Matching powers in a factorization for a sech-type well in three-dimensional hyperbolic space

(a) A particle in three-dimensional hyperbolic space of curvature −1 has H = −∇² + V with V = −(27/4) sech²r + 17 sech⁴r − 21 sech⁶r + 8 sech⁸r − 4 sech¹⁰r (ħ²/2m = 1), where r is the distance from a fixed point. E₀ is its lowest energy. Choose the factorization so as to cancel as much of V as possible. Does it give E₀ exactly?
(b) As in (a), with V = −10 sech²r + 20 sech⁴r − 23 sech⁶r + 8 sech⁸r − 4 sech¹⁰r.
(c) As in (a), with V = −18 sech²r + 26 sech⁴r − 27 sech⁶r + 8 sech⁸r − 4 sech¹⁰r.

Bounds are rounded outwards (lower ones down, upper ones up). Percentages come from the rounded numbers as printed.

(a) The ground state has no node, so work among radial states. Here ∇²ψ = ψ″ + 2ψ′ coth r, with weight sinh²r. Put y = sech²r ∈ (0, 1], so that y′ = −2y tanh r, tanh²r = 1 − y and V = −27y/4 + 17y² − 21y³ + 8y⁴ − 4y⁵.

For real W(r), integrating ‖ψ′ + Wψ‖² by parts gives H = A†A + U, with A = d/dr + W and U = V + div W − W², where div W = W′ + 2W coth r. As A†A ≥ 0, E₀ ≥ inf U, and a number lies under U if the difference can be written with no negative term. Take W = (k + by + ay²) tanh r, and cancel the coefficients in U of
  y⁵: a² − 4 = 0, take a = 2
  y⁴: −a² + 2ab + 8 = 4b + 4 = 0, so b = −1
  y³: −2ab + 2ak + b² + 5a − 21 = 4k − 6 = 0, so k = 3/2

With W = (3/2 − y + 2y²) tanh r,
  div W = 3 + 3y/2 − 7y² + 10y³ and W² = 9/4 − 21y/4 + 10y² − 11y³ + 8y⁴ − 4y⁵
  U = 3/4
is constant. A annihilates χ = exp(−∫W), and W → 3/2 as r → ∞, so χ is normalizable. So E₀ = 3/4 exactly.

For comparison: take ψ = φ = (sech r)^(3/2), so that ψ′/φ = −(3/2) tanh r. Averaging over the normalized φ², ⟨yⁿ⁺¹⟩/⟨yⁿ⟩ = (2n + 1)/(2(n + 2)), so ⟨y⟩ = 1/4, ⟨y²⟩ = 1/8, ⟨y³⟩ = 5/64, ⟨y⁴⟩ = 7/128 and ⟨y⁵⟩ = 21/512. Then
  kinetic = ⟨9/4 − 9y/4⟩ = 9/4 − 9/16 = 27/16
  potential = ⟨−27y/4 + 17y² − 21y³ + 8y⁴ − 4y⁵⟩ = −27/16 + 17/8 − 105/64 + 7/16 − 21/128 = −119/128
and E₀ ≤ 27/16 − 119/128 = 97/128 < 0.75782. That is too high by 3.1% of the binding energy (0.250 below the continuum at 1).

(b) Put y = sech²r ∈ (0, 1], so that y′ = −2y tanh r, tanh²r = 1 − y and V = −10y + 20y² − 23y³ + 8y⁴ − 4y⁵.

Take W = (k + by + ay²) tanh r, and cancel the coefficients in U of
  y⁵: a² − 4 = 0, take a = 2
  y⁴: −a² + 2ab + 8 = 4b + 4 = 0, so b = −1
  y³: −2ab + 2ak + b² + 5a − 23 = 4k − 8 = 0, so k = 2

With W = (2 − y + 2y²) tanh r,
  div W = 4 + 2y − 7y² + 10y³ and W² = 4 − 8y + 13y² − 13y³ + 8y⁴ − 4y⁵
  U = 0
is constant. A annihilates χ = exp(−∫W), and W → 2 as r → ∞, so χ is normalizable. So E₀ = 0 exactly.

For comparison: take ψ = φ = sech²r, so that ψ′/φ = −2 tanh r. Averaging over the normalized φ², ⟨yⁿ⁺¹⟩/⟨yⁿ⟩ = 2(n + 1)/(2n + 5), so ⟨y⟩ = 2/5, ⟨y²⟩ = 8/35, ⟨y³⟩ = 16/105, ⟨y⁴⟩ = 128/1155 and ⟨y⁵⟩ = 256/3003. Then
  kinetic = ⟨4 − 4y⟩ = 4 − 8/5 = 12/5
  potential = ⟨−10y + 20y² − 23y³ + 8y⁴ − 4y⁵⟩ = −4 + 32/7 − 368/105 + 1024/1155 − 1024/3003 = −35852/15015
and E₀ ≤ 12/5 − 35852/15015 = 184/15015 < 0.0123. That is too high by 1.2% of the binding energy (1.00 below the continuum at 1).

(c) Put y = sech²r ∈ (0, 1], so that y′ = −2y tanh r, tanh²r = 1 − y and V = −18y + 26y² − 27y³ + 8y⁴ − 4y⁵.

Take W = (k + by + ay²) tanh r, and cancel the coefficients in U of
  y⁵: a² − 4 = 0, take a = 2
  y⁴: −a² + 2ab + 8 = 4b + 4 = 0, so b = −1
  y³: −2ab + 2ak + b² + 5a − 27 = 4k − 12 = 0, so k = 3

With W = (3 − y + 2y²) tanh r,
  div W = 6 + 3y − 7y² + 10y³ and W² = 9 − 15y + 19y² − 17y³ + 8y⁴ − 4y⁵
  U = −3
is constant. A annihilates χ = exp(−∫W), and W → 3 as r → ∞, so χ is normalizable. So E₀ = −3 exactly.

For comparison: take ψ = φ = sech³r, so that ψ′/φ = −3 tanh r. Averaging over the normalized φ², ⟨yⁿ⁺¹⟩/⟨yⁿ⟩ = 2(n + 2)/(2n + 7), so ⟨y⟩ = 4/7, ⟨y²⟩ = 8/21, ⟨y³⟩ = 64/231, ⟨y⁴⟩ = 640/3003 and ⟨y⁵⟩ = 512/3003. Then
  kinetic = ⟨9 − 9y⟩ = 9 − 36/7 = 27/7
  potential = ⟨−18y + 26y² − 27y³ + 8y⁴ − 4y⁵⟩ = −72/7 + 208/21 − 576/77 + 5120/3003 − 2048/3003 = −20536/3003
and E₀ ≤ 27/7 − 20536/3003 = −1279/429 < −2.9813. That is too high by 0.47% of the binding energy (4.00 below the continuum at 1).